Cutting a C₂₁H₁₅ cation with four hexagons into fragments: lower bounds in the Hubbard model

The neutral parent is C₂₁H₁₅, with the SMILES [CH2]c1ccc(-c2cccc3c2ccc2ccccc23)cc1. Its 21 carbons, numbered in that order, have one π orbital each, and the 24 bonds are 1–2–…–19, 20–21, 2–21, 5–20, 6–11, 10–19 and 14–19. The Hamiltonian is H = −t Σ hᵢⱼ + U Σ nᵢ↑nᵢ↓, where hᵢⱼ = Σσ (c†ᵢσ cⱼσ + h.c.) hops along a bond. Here t = 1 and U = 4, so energies are in units of t.

We bound E₀, the lowest energy of this finite lattice model with 20 π electrons, using interacting pieces of at most six atoms.

Bounds are rounded outwards (lower ones down, upper ones up), unless marked “about”. Gaps and percentages come from the printed numbers.

From above, the best determinant found, which breaks spin symmetry with |n↑ − n↓| up to 0.88, gives −11.952 and a matrix-product state of bond dimension 300 gives E₀ ≤ −14.810, with a hopping energy of −23.4. For a lower bound, put xᵢ = nᵢ − 1 and qᵢ = xᵢ²/2. Since Σxᵢ = −1, the on-site terms equal 4Σqᵢ − 2, and any multiple μ(Σxᵢ + 1) can be subtracted. If H is cut into pieces, E₀ is at least the sum of their lowest eigenvalues, each taken over all electron numbers N and spins S (Anderson's bound).

Start with the bonds. Each term is shared equally among those of the 24 pieces that contain it. Here μ = −2.4, which leaves a constant of 0.4. Like pieces share a row.

piece | how many | N, S | energy ≥
−h₁₂ + 4q₁ + (4/3)q₂ + 2.4x₁ + 0.8x₂ | 1 | 1, 1/2 | −1.276
−h₂₃ + (4/3)q₂ + 2q₃ + 0.8x₂ + 1.2x₃ | 10 | 2, 0 | −1.350
−h₃₄ + 2(q₃ + q₄) + 1.2(x₃ + x₄) | 8 | 2, 0 | −1.237
−h₅₆ + (4/3)(q₅ + q₆) + 0.8(x₅ + x₆) | 5 | 2, 0 | −1.442

So E₀ ≥ 0.4 − 1.276 − 10×1.350 − 8×1.237 − 5×1.442 = −31.482. The pieces' ground states disagree: ⟨q₂⟩ is 0.158 in {2, 3} but 0.217 in {1, 2} (the symmetry-averaged trial state has 0.140). Moving a little of a term to the piece where it contributes the higher energy raises the sum.

The next table tunes the shares, then adds a free-electron piece that spans the whole graph (its minimum is −Σ|one-electron levels|), and then lets overlapping pieces trade terms Sᵢ·Sⱼ, xᵢxⱼ and longer hops that cancel in the sum. Each entry has its own tuned μ. A piece that lies inside a larger one is dropped. A linking piece is a bond that those rings miss, with its neighbours if that makes at most six.

pieces | how many | atoms in each | equal | tuned | free piece | trades | gap/hopping energy | seconds
bonds | 24 | 2 | −31.46 | −31.26 | −24.20 | −24.20 | 40% | 6.2
stars (an atom and its neighbours) | 20 | 3–4 | −19.71 | −18.09 | −18.09 | −18.01 | 14% | 9.2
connected triples | 34 | 3 | −21.81 | −20.53 | −19.97 | −19.64 | 21% | 15
hexagons with linking pieces | 6 | 4–6 | −18.13 | −17.43 | −17.29 | −17.08 | 9.7% | 27
connected sets of four | 55 | 4 | −21.51 | −17.55 | −17.55 | −17.14 | 10% | 100
bonds with all their neighbours | 23 | 4–6 | −19.36 | −17.13 | −17.13 | −16.63 | 7.8% | 110

For the bonds with all their neighbours, the three steps remove 49%, 0% and 11% of the equal shares' gap. Without the free piece, the tuned bonds do worse than simply dropping U, which gives about −28.62.

Here is a whole certificate on the hexagons with linking pieces, with the shares from the column “free piece” rounded. Here μ = −1.1, which leaves a constant of −0.9. A piece's slack is its mean in the trial state less its bound.

piece | copies | N, S | energy ≥ | slack
−h₁₂ − 0.5(h₂₃ + h₂,₂₁) + 4q₁ + 2.9q₂ + 0.3(q₃ + q₂₁) + 1.1x₁ + 0.7x₂ + 0.1(x₃ + x₂₁) | 1 | 4, 1 | −1.348 | 0.119
−0.5(h₂₃ + h₂,₂₁) − (h₃₄ + h₂₀,₂₁) − 0.7(h₄₅ + h₅,₂₀) + 1.1q₂ + 3.7(q₃ + q₂₁) + 3.6(q₄ + q₂₀) + 1.7q₅ + 0.4x₂ + x₃ + x₄ + x₂₀ + x₂₁ + 0.5x₅ | 1 | 6, 0 | −2.828 | 0.244
−0.3(h₄₅ + h₅,₂₀) − h₅₆ − 0.5h₆₇ − 0.6h₆,₁₁ + 0.4(q₄ + q₇ + q₂₀) + 2.3q₅ + 3.2q₆ + 0.8q₁₁ + 0.1(x₄ + x₁₁ + x₂₀) + 0.6x₅ + 0.7x₆ + 0.2x₇ | 1 | 5, 1/2 | −1.831 | 0.382
−0.5h₆₇ − 0.3(h₆,₁₁ + h₁₀,₁₁) − (h₇₈ + h₈₉) − 0.8h₉,₁₀ + 0.8q₆ + 3.6q₇ + 4(q₈ + q₉) + 2.1q₁₀ + q₁₁ + 0.4x₆ + 0.9x₇ + 1.1(x₈ + x₉) + 0.5x₁₀ + 0.3x₁₁ | 1 | 6, 0 | −2.484 | 0.304
−0.5(h₁₀,₁₁ + h₁₀,₁₉) − 0.9h₁₁,₁₂ − h₁₂,₁₃ − 0.8h₁₃,₁₄ − 0.4h₁₄,₁₉ + 1.9q₁₀ + 2.2q₁₁ + 4(q₁₂ + q₁₃) + 2.1q₁₄ + 2q₁₉ + 0.6x₁₀ + 0.7x₁₁ + 1.1(x₁₂ + x₁₃) + 0.5x₁₄ + 0.4x₁₉ | 1 | 6, 0 | −2.604 | 0.643
−0.8(h₁₄,₁₅ + h₁₈,₁₉) − 0.4h₁₄,₁₉ − (h₁₅,₁₆ + h₁₆,₁₇ + h₁₇,₁₈) + 1.9q₁₄ + 4(q₁₅ + q₁₆ + q₁₇ + q₁₈) + 2q₁₉ + 0.6x₁₄ + 1.1(x₁₅ + x₁₆ + x₁₇ + x₁₈) + 0.7x₁₉ | 1 | 6, 0 | −3.120 | 0.291
−0.1(h₆,₁₁ + h₁₁,₁₂) − 0.2(h₉,₁₀ + h₁₀,₁₁ + h₁₃,₁₄ + h₁₄,₁₅ + h₁₄,₁₉ + h₁₈,₁₉) − 0.5h₁₀,₁₉ | 1 | free | −2.254 | 0.575

So E₀ ≥ −0.9 − 1.348 − 2.828 − 1.831 − 2.484 − 2.604 − 3.120 − 2.254 = −17.369. The slacks add up to 2.558, which is this certificate's gap up to rounding, and 25% of that lies in the piece on {10, 11, 12, 13, 14, 19}. The best entry in the table of all the cuts gives −16.63 ≤ E₀ ≤ −14.810.